Electrons at fillings 1/6, 3/10 and 3/7 of the lowest Landau level, in a square quantum well

Spin-polarized electrons on the infinite plane are confined to the lowest Landau level, with ν particles per flux quantum. Lengths are in magnetic lengths ℓ, and energies in e²/ℓ. The heights z and z′ are averaged over the lowest subband of a well of width 1.5, with density ∝ sin²(πz/1.5). The pair potential is v(r) = ⟨1/√(r² + (z − z′)²)⟩, with transform v̂(k) = (2π/k)⟨exp(−k|z − z′|)⟩. We bound ε, the least interaction energy per particle less the uniform mean field, in this projected model.

Bounds are rounded outwards: lower ones and their terms down, and upper ones (the trial states' energies) up. Gaps and percentages come from the printed numbers.

The guiding centres Rⱼ have a structure factor s = ⟨|Σⱼ exp(ik·Rⱼ)|²⟩/N ≥ 0, averaged over angles and without the mean density's peak. Write x = k² and [f] = ∫s f exp(−x/2) dx. A particle has on average aₘ = 2ν − 2(−1)ᵐ + [Lₘ] ≥ 0 partners of relative angular momentum m, with Laguerre's Lₘ(x). The statistics make aₘ = 0 for even m. With U = v̂/(4π), ε = ε₀ + [U]/2, where ε₀ = −½∫U exp(−x/2) dx = −0.50678, rounded down. Since s ≥ 0, any W ≤ U has [W] ≤ [U]. A certificate is a W whose moment the constraints bound from below. Interval arithmetic proves each inequality for all x > 0.

Those are the pair constraints. For three-fermion operators O, ⟨O†O + OO†⟩ ≥ 0 gives matrix conditions on the same unknowns. T2 is for a pair with odd m and a hole with angular momentum j about it, up to some m + j. Its diagonal is aₘ/4 + [ψ] ≥ 1, where ψ = 2(i!/(i + l)!) xˡ Lᵢ⁽ˡ⁾(x)² exp(−x/2), i = min(m, j) and l = |m − j|. T1 is for three particles, up to some total angular momentum, and starts with 3a₁ + a₃ ≥ 16 − 16/(3ν).

ν = 1/6.
W = 0.377L₀ + 0.105L₁ + 0.033L₂ + 0.011L₃ = 0.526 − 0.204x + 0.066x²/2 − 0.011x³/6 ≤ U

x | 0.5 | 1 | 1.6 | 4 | 7.4 | 10 | 15
U | 0.5749 | 0.3756 | 0.2773 | 0.1471 | 0.0927 | 0.0731 | 0.0525
W | 0.4320 | 0.3532 | 0.2766 | 0.1207 | 0.0806 | −0.0473 | −1.297

So [W] = 0.588 − 1.052ν + 0.105a₁ + 0.011a₃, and ε ≥ −0.50678 + 0.20633 = −0.30045.

ν = 3/10. Use T2 for m = 1 and j = 2, with ψ = x(2 − x)² exp(−x/2). The optimum with pair constraints alone violates it, with a₁/4 + [ψ] = 0.909.
W = 0.333L₀ + 0.07925L₁ + 0.015L₂ + 0.002L₃ + 0.013ψ = 0.42925 − 0.11525x + 0.021x²/2 − 0.002x³/6 + 0.013ψ ≤ U

x | 0.5 | 1 | 2.2 | 4 | 6.6 | 13.1
U | 0.5749 | 0.3756 | 0.2240 | 0.1471 | 0.1013 | 0.0587
W | 0.3856 | 0.3321 | 0.2234 | 0.1431 | 0.0971 | 0.0020

So [W] = 0.5465 − 0.8585ν + 0.076a₁ + 0.002a₃ + 0.013(a₁/4 + [ψ] − 1), and ε ≥ −0.50678 + 0.14447 = −0.36231.

ν = 3/7.
W = 0.3213L₀ + 0.0686L₁ + 0.0178L₂ + 0.0052L₃ = 0.4129 − 0.1198x + 0.0334x²/2 − 0.0052x³/6 ≤ U

x | 0.5 | 1 | 2 | 2.9 | 4 | 6.4 | 10 | 15
U | 0.5749 | 0.3756 | 0.2389 | 0.1851 | 0.1471 | 0.1037 | 0.0731 | 0.0525
W | 0.3571 | 0.3089 | 0.2332 | 0.1848 | 0.1454 | 0.1030 | 0.0182 | −0.5516

So [W] ≥ 0.19517 + 0.053a₁ + 0.0052(3a₁ + a₃ − 32/9), and ε ≥ −0.50678 + 0.09758 = −0.40920.

Upper bounds come from Hartree–Fock states. Uniform occupation gives νε₀, and each density wave adds its direct energy less its exchange.

State | ν = 1/6 | ν = 3/10 | ν = 3/7
uniform occupation | −0.0844 | −0.1520 | −0.2171
stripes | −0.2380 (period 5.5) | −0.3039 (period 4.5) | −0.3489 (period 4.2)
triangular Wigner crystal | −0.2743 | −0.3334 | −0.3653
triangular crystal of 2-particle bubbles | −0.1895 | −0.2918 | −0.3501

Optimized lower bounds follow, first from the pair constraints up to a given m, and last with one group of them left out.

Constraints | ν = 1/6 | ν = 3/10 | ν = 3/7 | Time
s ≥ 0 alone | −0.5068 | −0.5068 | −0.5068 | –
m ≤ 1 | −0.3310 | −0.3759 | −0.4143 | 0.04 s
m ≤ 3 | −0.2986 | −0.3629 | −0.4123 | 0.04 s
m ≤ 5 | −0.2889 | −0.3625 | −0.4106 | 0.04 s
m ≤ 7 | −0.2861 | −0.3620 | −0.4106 | 0.06 s
m ≤ 11 | −0.2855 | −0.3618 | −0.4101 | 0.09 s
m ≤ 15 | −0.2855 | −0.3617 | −0.4101 | 0.09 s
m ≤ 19 | −0.2854 | −0.3617 | −0.4101 | 0.1 s
pairs and T1 to 15 | −0.2854 | −0.3617 | −0.4077 | 0.2 s
pairs and T2 to 4 | −0.2854 | −0.3609 | −0.4098 | 0.1 s
pairs and T2 to 10 | −0.2853 | −0.3567 | −0.3978 | 0.4 s
pairs and T1 to 15 and T2 to 16 | −0.2850 | −0.3546 | −0.3965 | 1.4 s
m ≤ 19 without the statistics' zeros | −0.2854 | −0.3620 | −0.4116 | –
m ≤ 19 without aₘ ≥ 0 | −0.3782 | −0.3988 | −0.4186 | –

With gaps relative to the best trial state's gain over uniform occupation:
At ν = 1/6, −0.2850 ≤ ε ≤ −0.2743 (5.6%); T1 and T2 close 3.6% of the gap that pairs leave.
At ν = 3/10, −0.3546 ≤ ε ≤ −0.3334 (12%); T1 and T2 close 25% of the gap that pairs leave.
At ν = 3/7, −0.3965 ≤ ε ≤ −0.3653 (21%); T1 and T2 close 30% of the gap that pairs leave.

The first amplitudes at the relaxations' optima are uncertified, and 0 means under 0.0005.

m | 1 | 3 | 5 | 7
pseudopotential Vₘ | 0.432 | 0.275 | 0.217 | 0.185
ν = 1/6: aₘ with pair constraints | 0 | 0 | 0 | 0
with T1 and T2 | 0 | 0 | 0 | 0
in the best trial state | 0.002 | 0.05 | 0.29 | 0.81
ν = 3/10: aₘ with pair constraints | 0 | 0 | 3.73 | 2.56
with T1 and T2 | 0 | 0.84 | 2.41 | 1.24
in the best trial state | 0.17 | 1.05 | 1.92 | 1.68
ν = 3/7: aₘ with pair constraints | 0 | 2.89 | 3.65 | 0
with T1 and T2 | 0.24 | 3.04 | 1.85 | 0.90
in the best trial state | 0.74 | 2.22 | 2.08 | 1.27